The one-dimensional soft-Coulomb model of He₂

Four electrons on a continuous line repel by w(r) = 1/√(r² + 1), in atomic units. Fixed nuclei of charges 2 and 2 at x = −1.5 and 1.5 attract each with v(x) = −2/√((x + 1.5)² + 1) − 2/√((x − 1.5)² + 1). E is the lowest singlet, and E′ the lowest triplet. Nuclear repulsion is not included.

Bounds, including those on v, orbital energies and Onsager's cost, are rounded outwards (lower ones down, upper ones up). Gaps and the percentage recovered come from the printed numbers.

Cutting the line at ±21 with Neumann conditions can only lower E, and v ≥ −0.192 outside. With one, two, three or four electrons out there, their repulsion dropped and the rest bounded as below, the energy is at least −5.103 − 0.192 = −5.295, −4.041 − 2 × 0.192 = −4.425, −2.299 − 3 × 0.192 = −2.875 or −4 × 0.192 = −0.768. So a lower bound for |x| < 21 holds on the whole line, up to −5.295.

At the nuclei, v(1.5) = −2/√10 − 2 = −2.632. Inside the cuts, orbitals 1 to 5 have energies of at least −2.299, −2.009, −1.408, −1.022, −0.752. Dropping w gives E ≥ −2 × 2.299 − 2 × 2.009 = −8.616.

Onsager: w is positive definite, so the four electrons with countercharges 1.6 and 1.6 at −1.5 and 1.5 have energy ≥ 0, self-terms included. In place of their repulsion, v becomes −0.4/√((x + 1.5)² + 1) − 0.4/√((x − 1.5)² + 1), at a cost of ½(4 + 1.6² + 1.6²)w(0) + 2.56w(3) ≤ 5.370. The new levels inside the cuts give E ≥ −2 × 0.411 − 2 × 0.239 − 5.370 = −6.670, recovering 66% of w's effect (about 2.93).

A preliminary trial state gives E ≤ −5.68. Bazley's inequality w ≥ P[P(w + c)⁻¹P]⁻¹P − c holds for any projection P and shift c > 0. If P keeps the orbital products with energy under the cutoff −5.68 + 6c, all others stay at or above −5.68, and a finite matrix gives the bound. Projected singly, the pairs in the orbitals (1,1,2,2), even or odd under exchange, would trade means for harmonic means:
pair | number | ⟨w⟩ | 1/⟨1/(w + 0.05)⟩ − 0.05
(1,1) even | 1 | 0.635 | 0.544
(1,2) odd | 3 | 0.567 − 0.173 ≈ 0.394 | 0.356
(1,2) even | 1 | 0.567 + 0.173 ≈ 0.740 | 0.671
(2,2) even | 1 | 0.558 | 0.430
First order is about −8.616 + 0.635 + 3 × 0.394 + 0.740 + 0.558 ≈ −5.501. The cutoff −5.38 keeps 195 singlets and gives −5.701. The best trial state's main configurations in the first eight orbitals have these uncertified weights.
orbitals | energy | in that matrix's lowest state | in the best trial state
(1,1,2,2) | −2 × 2.299 − 2 × 2.009 = −8.616 | 0.8087 | 0.8035
(1,1,2,4) | −2 × 2.299 − 2.009 − 1.022 = −7.629 | 0.0879 | 0.0914
(1,2,2,3) | −2.299 − 2 × 2.009 − 1.408 = −7.725 | 0.0909 | 0.0899
(1,1,3,3) | −2 × 2.299 − 2 × 1.408 = −7.414 | 0.0042 | 0.0047
(1,2,2,5) | −2.299 − 2 × 2.009 − 0.752 = −7.069 | 0.0029 | 0.0032
(1,2,3,4) | −2.299 − 2.009 − 1.408 − 1.022 = −6.738 | 0.0017 | 0.0018
(1,2,4,5) | −2.299 − 2.009 − 1.022 − 0.752 = −6.082 | 0.0004 | 0.0006
all others | – | 0.0033 | 0.0049

Rayleigh–Ritz with walls at ±21 gives upper bounds, and gaps are relative to w's effect, 2.93.
c | cutoff | Neumann states | lower | upper | gap | time
0.05 | −5.38 | 195 | −5.701 | −5.683 | 0.61% | 0.25 s
0.15 | −4.78 | 472 | −5.6936 | −5.6848 | 0.30% | 0.63 s
0.3 | −3.88 | 1419 | −5.6896 | −5.6856 | 0.14% | 3.7 s
With fewer states, Neumann cuts at ±3 give −6.002 inside but only −7.241 outside, and walls there give −5.121. Neumann cuts at ±6 give −5.693 inside but only −5.800 outside, and walls there give −5.683. Altogether −5.6896 ≤ E ≤ −5.6856.

The same method encloses the other state.
state | bound without w (inside the cuts) | main orbitals and weight | lower | upper | minus E
lowest triplet | −8.015 | (1,1,2,3), 57% | −5.3238 | −5.3179 | [0.3618, 0.3717]

Moving the two nuclei gives:
distance | nuclear repulsion | that plus E | E′ − E
2 | 4w(2) = 1.7889 | [−4.2857, −4.2783] | [0.2652, 0.2865]
2.5 | 4w(2.5) = 1.4856 | [−4.3806, −4.3738] | [0.3154, 0.3342]
3 | 4w(3) = 1.26491 | [−4.4247, −4.4206] | [0.3618, 0.3717]
3.5 | 4w(3.5) = 1.0989 | [−4.4524, −4.4437] | [0.3866, 0.4072]
4.5 | 4w(4.5) = 0.8677 | [−4.4727, −4.4634] | [0.4092, 0.4354]
The total falls at each step outwards.